30 electrons in a two-dimensional parabolic dot

N = 30 electrons have H = Σ½(pᵢ² + rᵢ²) + ΣV(rᵢⱼ) on ℝ², in oscillator units, with V = 10/r for each of 435 pair distances r. The ratio of the oscillator length to the effective Bohr radius is thus 10. E is the ground-state energy.

Bounds are rounded outwards (lower ones down, upper ones up), and the constants in the tangent bound in the safe direction. Gaps come from the printed numbers.

Filling shells gives 2 × 1 + 4 × 2 + 6 × 3 + 8 × 4 + 10 × 5 = 110 for V = 0, of which 109 is internal. Keeping fractions x of the internal kinetic energy and y of the trap leaves 109√(xy).

Tangent: convexity in r² gives 1/r ≥ 3/(2 × 6.75) − r²/(2 × 6.75³). Over 435 pairs that uses 30 × 10/6.75³ ≤ 0.975462 of the trap, so E ≥ 1 + 109√0.024538 + 6525/6.75, at least 984.74.

Pairs: give them 0.8 of the kinetic energy and 0.99 of the trap, as 1.6p²/30 + 0.99r²/60 + 10/r each. Its levels are certified to be at least 2.2845 if even and 2.2857 if odd, and the Young diagram [2¹⁵] allows the most even pairs, (435 − 195)/2 = 120. So E ≥ 1 + 109√(0.2 × 0.01) + 120 × 2.2845 + 315 × 2.2857 ≥ 1000.01. Giving them everything, as Hall and Post do, yields 1001.23, which is better.

Onsager: centre a countercharge 30 on the centre of mass, ρ = 0, with surface density ∝ √(8.95² − ρ²). In the plane its potential is at least 22.5π(1 − ρ²/160.205)/8.95, and its self-energy is 270π/8.95. Spreading each electron on a sphere of radius 8.95/√90 costs at most √90/8.95. As field energy is positive, ΣV + 0.98597 × ½Σρᵢ² ≥ 10 × (142.161 − 31.799) up to rounding, so E ≥ 1 + 109√0.01403 + 1103.620, at least 1117.53.

From above, take the closed-shell determinant at internal frequency Ω. By relative quanta q, with 1/r in units of √(πΩ/2):
q | pairs | ⟨1/r⟩ | product
0 | 4215/128 | 1 | 32.930
1 | 495/4 | 1/2 | 61.875
2 | 675/16 | 1/2 | 21.094
3 | 1755/16 | 3/8 | 41.133
4 | 1875/64 | 3/8 | 10.986
5 | 495/8 | 5/16 | 19.336
6 | 105/8 | 5/16 | 4.102
7 | 315/16 | 35/128 | 5.383
8 | 315/128 | 35/128 | 0.673
The sum is 197.512, so the energy is 1 + 54.5(Ω + 1/Ω) + 2475.446√Ω, and Ω = 0.12 gives E ≤ 1319.23.

Relative to the shift 1319.23 − 110, the gaps are 28% for the tangent, 26% for pairs and 17% for Onsager, so 1117.53 ≤ E ≤ 1319.23.

For other N:
N | free | tangent point | tangent bound | radius | Onsager | Ω | upper
15 | 40 | 5.4 | 301.15 | 7.15 | 312.23 | 0.15 | 399.87
29 | 105 | 6.7 | 929.62 | 8.9 | 1051.19 | 0.12 | 1245.39
31 | 116 | 6.85 | 1040.92 | 9.05 | 1185.74 | 0.12 | 1395.87
60 | 312 | 8.5 | 3171.69 | 11.3 | 3836.72 | 0.11 | 4299.15